The fourth gap of the optical superlattice 2.5 cos 2x + 5 cos 4x

An atom on the infinite line has H = −d²/dx² + V with V = 2.5 cos 2x + 5 cos 4x, of period π, in recoil units. Bound the gap between bands 4 and 5.

Bounds are rounded outwards (lower ones down, upper ones up). Percentages, and bounds on the gap for this V, come from the printed numbers.

V is even, so by Floquet theory gap n lies between the levels aₙ and bₙ that grow out of cos nx and sin nx. Here they are a₄ and b₄, of period π. Subdividing the period proves V ≥ v = −5.16, against −7.5 from the amplitudes alone.

a₄ is the third level among 1, cos 2x, cos 4x, …, where
V × 1 = 2.5 cos 2x + 5 cos 4x
V cos 2x = 1.25 + 2.5 cos 2x + 1.25 cos 4x + 2.5 cos 6x
V cos 4x = 2.5 + 1.25 cos 2x + 1.25 cos 6x + 2.5 cos 8x
V cos 6x = 2.5 cos 2x + 1.25 cos 4x + 1.25 cos 8x + 2.5 cos 10x
Twice the mean of f(H − E)g, for f and g up to cos 6x, is the matrix

  [−2E, 2.5, 5, 0]
  [2.5, 6.5 − E, 1.25, 2.5]
  [5, 1.25, 16 − E, 1.25]
  [0, 2.5, 1.25, 36 − E]

At E = 16.87 its pivots in Gaussian elimination (exact in sign) are −33.7, −10.2, 0.129 and −1.34. As three are negative, min–max gives a₄ < 16.87. On the omitted waves H − E ≥ q² + v − E, where q ≥ 8 is the wave number. So the Schur complement is at least the matrix minus Σ uuᵀ/(q² + v − E), with u each wave's column of couplings. For the lower bound take E = 16.73:

omitted | u | denominator
cos 8x | (0, 0, 2.5, 1.25) | 64 − 5.16 − 16.73 = 42.11
cos 10x | (0, 0, 0, 2.5) | 100 − 5.16 − 16.73 = 78.11

The entries that change are
(3, 3): −0.73 − 6.25/42.11 ≈ −0.87842
(3, 4): 1.25 − 3.125/42.11 ≈ 1.17579
(4, 4): 19.27 − 1.5625/42.11 − 6.25/78.11 ≈ 19.15288

The pivots become −33.5, −10.0, 0.131 and 0.750. As only two are negative, a₄ ≥ 16.73.

b₄ is the second level among sin 2x, sin 4x, sin 6x, …, where
V sin 2x = −2.5 sin 2x + 1.25 sin 4x + 2.5 sin 6x
V sin 4x = 1.25 sin 2x + 1.25 sin 6x + 2.5 sin 8x
V sin 6x = 2.5 sin 2x + 1.25 sin 4x + 1.25 sin 8x + 2.5 sin 10x
V sin 8x = 2.5 sin 4x + 1.25 sin 6x + 1.25 sin 10x + 2.5 sin 12x
Up to sin 8x the matrix is

  [1.5 − E, 1.25, 2.5, 0]
  [1.25, 16 − E, 1.25, 2.5]
  [2.5, 1.25, 36 − E, 1.25]
  [0, 2.5, 1.25, 64 − E]

At E = 15.89 its pivots are −14.4, 0.219, 10.7 and −3.03. As two are negative, b₄ < 15.89. For the lower bound take E = 15.88:

omitted | u | denominator
sin 10x | (0, 0, 2.5, 1.25) | 100 − 5.16 − 15.88 = 78.96
sin 12x | (0, 0, 0, 2.5) | 144 − 5.16 − 15.88 = 122.96

The entries that change are
(3, 3): 20.12 − 6.25/78.96 ≈ 20.0408
(3, 4): 1.25 − 3.125/78.96 ≈ 1.2104
(4, 4): 48.12 − 1.5625/78.96 − 6.25/122.96 ≈ 48.0494

The pivots become −14.4, 0.229, 11.1 and 0.824. As only one is negative, b₄ ≥ 15.88.

So 0.84 ≤ a₄ − b₄ ≤ 0.99. With other numbers of waves in each sector:

waves | b₄ | a₄ | uncertainty/gap | time
3 | [15.86, 16.01] | [16.67, 16.99] | 54% | 2 ms
4 | [15.88209, 15.88291] | [16.73, 16.87] | 16% | 2 ms
5 | [15.88214, 15.88227] | [16.74795, 16.74891] | 0.13% | 2 ms
6 | [15.88214793, 15.88214834] | [16.74801, 16.74814] | 0.015% | 2 ms
7 | [15.88214794, 15.88214797] | [16.74801973, 16.74802020] | 5.8×10⁻⁵% | 2 ms

The gap therefore lies in [0.86587176, 0.86587226].

Perturbatively, a₄ − b₄ is about twice the amplitude for scattering from wave number −4 to 4. Keeping only forward steps:
−4 → −2 → 0 → 2 → 4: 1.25×1.25×1.25×1.25/(12×16×12) ≈ 0.001060
−4 → −2 → 0 → 4: 1.25×1.25×2.5/(12×16) ≈ 0.02035
−4 → −2 → 2 → 4: 1.25×2.5×1.25/(12×12) ≈ 0.02713
−4 → 0 → 2 → 4: 2.5×1.25×1.25/(16×12) ≈ 0.02035
−4 → 0 → 4: 2.5×2.5/16 ≈ 0.3906
Twice their sum is about 0.919, which is 1.06 times the true value.

Changing one amplitude:

amplitude of cos 4x | a₄ − b₄
−5 | [0.615, 0.616]
0 | [0.00209, 0.00210]
2.5 | [0.258, 0.259]
5 | [0.865, 0.866]
10 | [2.87, 2.88]
15 | [5.53, 5.54]